Free fermions in disguise: an open chain of five spins with multi-spin terms

Each site has a spin ½ with Pauli matrices X, Y, Z, and a string is a product of these. Enclose the lowest eigenvalue E₀ of
  (a) H = −X₁ − Z₁X₂ − Z₂X₃ − Z₃X₄ − Z₄X₅
  (b) H = −X₁ − 3Z₁X₂ − Z₂X₃ − Z₃X₄ − Z₄X₅
  (c) H = −2X₁ − 2Z₁X₂ − Z₂X₃ − 2Z₃X₄ − Z₄X₅
  (d) H = −2X₁ − 2Z₁X₂ − 3Z₂X₃ − 2Z₃X₄ − Z₄X₅

Bounds, including intermediate ones, are rounded outwards (lower ones down, upper ones up). Percentages come from the rounded numbers as printed.

(a) A sum Σ aP of mutually anticommuting strings squares to Σ a², so it is at least −√(Σ a²). Splitting the terms into such groups,
  −Z₁X₂ − Z₂X₃ ≥ −√(1 + 1) = −√2
  −Z₃X₄ − Z₄X₅ ≥ −√(1 + 1) = −√2
  −X₁ ≥ −1
and E₀ ≥ −1 − 2√2 ≥ −3.8285.

Among earlier terms, the j-th anticommutes with just those from number k on, where k = 1, 2, 3, 4 for j = 2 to 5. As k never falls, the anticommutation graph is a unit interval graph, with no claw and no chordless cycle beyond triangles. By the theorem of Fendley and of Elman, Chapman and Flammia, the levels are then all the sums Σ ±ε, where the 1/ε² are the roots of Q(u), the sum over commuting subsets of terms of Π(−u·coefficient²). Let Qⱼ be Q for the first j terms. A subset either omits the j-th term or omits its neighbours. From Q₀ = 1,
  Q₁ = Q₀ − uQ₀ = 1 − u
  Q₂ = Q₁ − uQ₀ = 1 − 2u
  Q₃ = Q₂ − uQ₁ = 1 − 3u + u²
  Q₄ = Q₃ − uQ₂ = 1 − 4u + 3u²
  Q₅ = Q₄ − uQ₃ = 1 − 5u + 6u² − u³
So x = ε² is a root of x³ − 5x² + 6x − 1:
  0.44 < ε < 0.45, where it goes from about −0.019 to 0.018
  1.24 < ε < 1.25, where it goes from about 0.040 to −0.017
  1.8 < ε < 1.81, where it goes from about −0.036 to 0.15

Hence E₀ ≥ −0.45 − 1.25 − 1.81 = −3.51 and E₀ ≤ −3.480, with a gap of at least 0.88 to the next distinct level. Numerically (uncertified) E₀ ≈ −3.4940, so the first bound was 9.6% too low.

(b) Grouping the terms,
  −3Z₁X₂ − Z₂X₃ ≥ −√(9 + 1) = −√10
  −Z₃X₄ − Z₄X₅ ≥ −√(1 + 1) = −√2
  −X₁ ≥ −1
and E₀ ≥ −1 − √2 − √10 ≥ −5.5765.

From Q₀ = 1,
  Q₁ = Q₀ − uQ₀ = 1 − u
  Q₂ = Q₁ − 9uQ₀ = 1 − 10u
  Q₃ = Q₂ − uQ₁ = 1 − 11u + u²
  Q₄ = Q₃ − uQ₂ = 1 − 12u + 11u²
  Q₅ = Q₄ − uQ₃ = 1 − 13u + 22u² − u³
So x = ε² is a root of x³ − 13x² + 22x − 1:
  0.21 < ε < 0.22, where it goes from about −0.055 to 0.034
  1.39 < ε < 1.4, where it goes from about 0.19 to −0.29
  3.31 < ε < 3.32, where it goes from about −5.3 to 1.2

Hence E₀ ≥ −0.22 − 1.4 − 3.32 = −4.94 and E₀ ≤ −4.910, with a gap of at least 0.42 to the next distinct level. Numerically E₀ ≈ −4.9283, so the first bound was 13% too low.

(c) Grouping the terms,
  −2X₁ − 2Z₁X₂ ≥ −√(4 + 4) = −2√2
  −2Z₃X₄ − Z₄X₅ ≥ −√(4 + 1) = −√5
  −Z₂X₃ ≥ −1
and E₀ ≥ −1 − 2√2 − √5 ≥ −6.0645.

From Q₀ = 1,
  Q₁ = Q₀ − 4uQ₀ = 1 − 4u
  Q₂ = Q₁ − 4uQ₀ = 1 − 8u
  Q₃ = Q₂ − uQ₁ = 1 − 9u + 4u²
  Q₄ = Q₃ − 4uQ₂ = 1 − 13u + 36u²
  Q₅ = Q₄ − uQ₃ = 1 − 14u + 45u² − 4u³
So x = ε² is a root of x³ − 14x² + 45x − 4:
  0.3 < ε < 0.31, where it goes from about −0.063 to 0.20
  2.19 < ε < 2.2, where it goes from about 0.11 to −0.78
  3.01 < ε < 3.02, where it goes from about −1.8 to 0.52

Hence E₀ ≥ −0.31 − 2.2 − 3.02 = −5.53 and E₀ ≤ −5.500, with a gap of at least 0.6 to the next distinct level. Numerically E₀ ≈ −5.5115, so the first bound was 10% too low.

(d) Grouping the terms,
  −2X₁ − 2Z₁X₂ ≥ −√(4 + 4) = −2√2
  −3Z₂X₃ − 2Z₃X₄ ≥ −√(9 + 4) = −√13
  −Z₄X₅ ≥ −1
and E₀ ≥ −1 − 2√2 − √13 ≥ −7.4340.

From Q₀ = 1,
  Q₁ = Q₀ − 4uQ₀ = 1 − 4u
  Q₂ = Q₁ − 4uQ₀ = 1 − 8u
  Q₃ = Q₂ − 9uQ₁ = 1 − 17u + 36u²
  Q₄ = Q₃ − 4uQ₂ = 1 − 21u + 68u²
  Q₅ = Q₄ − uQ₃ = 1 − 22u + 85u² − 36u³
So x = ε² is a root of x³ − 22x² + 85x − 36:
  0.69 < ε < 0.7, where it goes from about −0.41 to 0.49
  2.08 < ε < 2.09, where it goes from about 0.93 to −1.1
  4.14 < ε < 4.15, where it goes from about −7.0 to 11

Hence E₀ ≥ −0.7 − 2.09 − 4.15 = −6.94 and E₀ ≤ −6.910, with a gap of at least 1.38 to the next distinct level. Numerically E₀ ≈ −6.9231, so the first bound was 7.4% too low.